Temple's bound with a proved gap for a 12-site piece of the triangular lattice in the Hubbard model

The sites, with one orbital each, lie on a triangular grid:

   1
 2   3   4   5   6
   7   8   9  10  11
    12

The 21 nearest-neighbour bonds are 1–2–3–4–5–6, 7–8–9–10–11, 1–3, 2–7, 3–7, 3–8, 4–8, 4–9, 5–9, 5–10, 6–10, 6–11, 7–12 and 8–12. The Hamiltonian is H = −t Σ hᵢⱼ + U Σ nᵢ↑nᵢ↓, where hᵢⱼ = Σσ (c†ᵢσ cⱼσ + h.c.) hops along a bond. Here t = −1 and U = 0.75, so energies are in units of |t|.

With six electrons and total spin 0, this finite lattice model has 15,730 multiplets, with energies E₀ ≤ E₁ ≤ …. We bound E₀ from both sides, using only products of the Hamiltonian with vectors.

Bounds are rounded outwards: lower ones (including Temple's ρ) down, and upper ones (the mean energies) up. Differences and percentages come from the printed numbers.

Temple's inequality says that a state with mean energy m and variance σ² gives E₀ ≥ m − σ²/(ρ − m), provided that m < ρ ≤ E₁. It follows from ⟨(H − E₀)(H − ρ)⟩ ≥ 0. A Ritz value for E₁ is an upper bound, so it can't serve as ρ. But the repulsion is positive, so no level Eⱼ falls as U grows, and at U = 0 all are known. The one-electron levels are −2.1188, −2.0353, −1.6937, −1.3193, −1.1660, −0.5880, −0.3619, −0.1118, 1.0720, 1.5511, 2.9235 and 3.8481. Listing their occupations from the lowest up, the free singlets begin:

level | occupations | energy
E₀ | 222 | −11.6956
E₁ | 2211 | −11.3212
E₂ | 22101 | −11.1679
E₃ | 2121 | −10.9796
E₄ | 2202 | −10.9468
E₅ | 1221 | −10.8961
E₆ | 21201 | −10.8263

The free E₁ gives ρ = −11.322, but at U = 0.75 the best trial state has m = −11.137947, which is above it. So start from E₆ ≥ −10.827 and raise U in steps, with the start and the steps planned from the numerical low spectrum up to the final U. Eⱼ ≥ x means that at most j levels lie below x, so finding i of them in a window under x leaves at most j − i below the window, there and at all larger U. Residuals verify each value to 10⁻⁴ (0.2 s in all, without the planning).

U | known | eigenvalues found below that | conclusion
0.05 | E₆ ≥ −10.827 | −10.8514, −10.8984, −10.9373 | E₃ ≥ −10.938
0.25 | E₃ ≥ −10.938 | −10.9598 | E₂ ≥ −10.960
0.4 | E₂ ≥ −10.960 | −10.9891 | E₁ ≥ −10.990

So ρ = −10.990 is valid at U = 0.75, whereas such a chain from E₂ or E₃ is estimated to end near −11.19 or −11.03. The trial states are Lanczos vectors grown from the free ground singlet, which has Σ⟨nᵢ↑nᵢ↓⟩ = 0.030 + 0.043 + 0.101 + 0.083 + 0.121 + 0.015 + 0.162 + 0.122 + 0.082 + 0.052 + 0.017 + 0.021 = 0.849, and so m ≈ −11.6956 + 0.75×0.849. The tridiagonal matrix begins with −11.06, −5.46, −3.97, −2.98, 1.22 on its diagonal and 0.55, 3.10, 3.47, 4.40 beside it. Lehmann's bound is Temple's for the vector of the same Krylov space that makes it highest. Widths are shares of the 0.0799 that m gains in all.

Lanczos steps | m ≥ E₀ | σ² | ρ − m | Temple | width | Lehmann | width
0 | −11.058 | 0.299 | 0.068 | −15.5 | 5559% | −15.5 | 5559%
1 | −11.111 | 0.0889 | 0.121 | −11.85 | 925% | −11.69 | 725%
2 | −11.127 | 0.0353 | 0.137 | −11.39 | 329% | −11.30 | 217%
3 | −11.133 | 0.0190 | 0.143 | −11.27 | 171% | −11.206 | 91%
4 | −11.135 | 0.00930 | 0.145 | −11.200 | 81% | −11.169 | 43%
6 | −11.1373 | 0.00267 | 0.1473 | −11.156 | 23% | −11.1459 | 11%
8 | −11.1377 | 0.000758 | 0.1477 | −11.1429 | 6.5% | −11.1402 | 3.1%
10 | −11.137891 | 0.000238 | 0.147891 | −11.1396 | 2.1% | −11.13860 | 0.89%
12 | −11.137933 | 0.000068 | 0.147933 | −11.13840 | 0.58% | −11.13815 | 0.27%
15 | −11.137947 | 0.0000122 | 0.147947 | −11.138030 | 0.10% | −11.137983 | 0.045%

Taking E₀ ≈ −11.137947, after two steps the upper bound is off by 0.011 and Temple's by 0.25. The inequality allows the admixed states to sit at ρ, 0.148 above E₀, while their typical excitation energy σ²/(m − E₀) is 0.0353/0.011 ≈ 3.2. The numerical E₁ ≈ −10.736 in place of ρ would narrow Temple's last bracket by a factor of 2.72. Temple's last bound is −11.138030, and Lehmann's best gives −11.137983 ≤ E₀ ≤ −11.137947. This singlet is nondegenerate, with the next at least 0.147947 higher.